Moment bounds for a dimer of edge-sharing t₂g ions with eight electrons

The cluster has six orbitals and eight electrons, with model parameters in eV:
- ions A and B: orbitals xz, yz and xy at ε = 0, with xz and yz raised by 0.5; U = 2, J = 0.3
Each atom has Σ εᵢnᵢ + U Σ nᵢ↑nᵢ↓, plus Kanamori's (U − 5J/2)nᵢnⱼ − 2J Sᵢ·Sⱼ + J(c†ᵢ↑c†ᵢ↓cⱼ↓cⱼ↑ + h.c.) for each pair of its orbitals. The hopping −t Σσ (c†ᵢσ cⱼσ + h.c.) has t = 0.6 for A(xy)–B(xy); t = −0.2 for A(xz)–B(yz) and A(yz)–B(xz).

E(S) is this finite model's lowest energy with total spin S, measured from 18.2 eV, the rounded minimum without hopping. Do high-degree operators on single atoms or bilinears between atoms give the better lower bound?

Bounds are rounded outwards (lower ones down, upper ones up, after a tiny safety margin that can shift even round values). Gaps and percentages come from the printed numbers.

Writing n(s) for n electrons with spin s, the interacting atoms have these lowest energies at and near their fillings:
- A and B: 3(1/2) at 4.917; 3(3/2) at 4.3; 4(0) at 9.7; 4(1) at 9.1; 5(1/2) at 15.5

Without hopping, a lowest state has 4(1) on A and 4(1) on B, at 9.1 + 9.1. With it, numerical eigenvectors give E(0) ≤ −0.10976, E(1) ≤ −0.06870 and E(2) ≤ 0.0001. For certified lower bounds we minimize ⟨H⟩ over symmetric moments that make ⟨X†Y⟩ positive semidefinite for X and Y in one list for the whole cluster, in a state annihilated by Σnᵢ − 8, by the total Sᶻ − S and S⁺, and by operators that lead to an impossible sector. The list always has 1, c, c† and the bilinears within each atom.

One route adds the bilinears between atoms, which gives the D, Q and G conditions. The other makes each interacting atom's density matrix positive, and adds the spin-½ parts of its cubic operators c†cc and quintic ones c†c†ccc, with adjoints, in which just one orbital, a hopping one, appears an odd number of times. For example, with A's orbitals numbered in order, the commutator of c₁↑ with that atom's energy is 0.5c₁↑ + 2n₁↓c₁↑ + 1.1n₂↑c₁↑ + 1.4n₂↓c₁↑ − 0.3S⁻₂c₁↓ + 0.3c†₁↓c₂↓c₂↑ + 1.1n₃↑c₁↑ + 1.4n₃↓c₁↑ − 0.3S⁻₃c₁↓ + 0.3c†₁↓c₃↓c₃↑. Spin dressing adds Sᶻc↑ + S⁻c↓, with an ion's spin and another atom's hopping electron.

constraints | moments for each S | seconds | E(0) ≥ | E(1) ≥ | gap/|E(0)|
atomic density matrices | 55, 106 | 0.2 | −0.801 | −0.701 | 630%
those + cubic | 110, 216 | 0.6 | −0.258 | −0.198 | 135%
those + cubic + quintic | 629, 1254 | 10 | −0.1724 | −0.1339 | 57%
DQG | 47, 96 | 0.2 | −0.1283 | −0.06884 | 17%
DQG + atomic density matrices | 66, 134 | 0.6 | −0.1283 | −0.06883 | 17%
both routes | 629, 1260 | 9.4 | −0.11054 | −0.06874 | 0.71%
both + spin dressing | 674, 1368 | 16 | −0.11038 | −0.06874 | 0.56%

For the singlet, which hopping takes down to −0.110 eV, the atomic route leaves 3.4 times the gap that DQG does. The trial states put the triplet 41.06 meV above the singlet, and the table proves at least 41.02 meV. These are some uncertified optimal moments for S = 0, each rounded on its own, where a hop is Σσ (c†c + h.c.).

mean of | first row | with cubic | DQG | last row | trial state, symmetrized
electrons in A(xz) | 1.000 | 1.241 | 1.004 | 1.002 | 1.001
electrons in A(xy) | 2.000 | 1.518 | 1.993 | 1.996 | 1.998
spin squared on A | 2.000 | 1.970 | 1.918 | 1.927 | 1.929
hop A(xz)–B(yz) | −2.000 | −1.040 | −0.629 | −0.566 | −0.562
hop A(xy)–B(xy) | 0.000 | 0.931 | 0.012 | 0.007 | 0.004
spin product of A and B | −2.000 | −1.970 | −1.918 | −1.927 | −1.929

Scaling every hopping changes the comparison as follows, leaving out rows with a trial energy above −0.005 eV.

S | factor | E(S) ≤ | with cubic | gap | DQG | gap
0 | 0.25 | −0.0066 | −0.0081 | 23% | −0.0080 | 21%
0 | 0.5 | −0.0266 | −0.0325 | 22% | −0.0319 | 20%
0 | 2 | −0.7464 | −1.426 | 91% | −0.8367 | 12%
0 | 4 | −3.6767 | −4.240 | 15% | −3.7186 | 1.1%
1 | 0.5 | −0.017484 | −0.0186 | 6.4% | −0.017520 | 0.21%
1 | 2 | −0.8746 | −1.225 | 40% | −0.9137 | 4.5%
1 | 4 | −3.8779 | −3.9641 | 2.2% | −3.8870 | 0.23%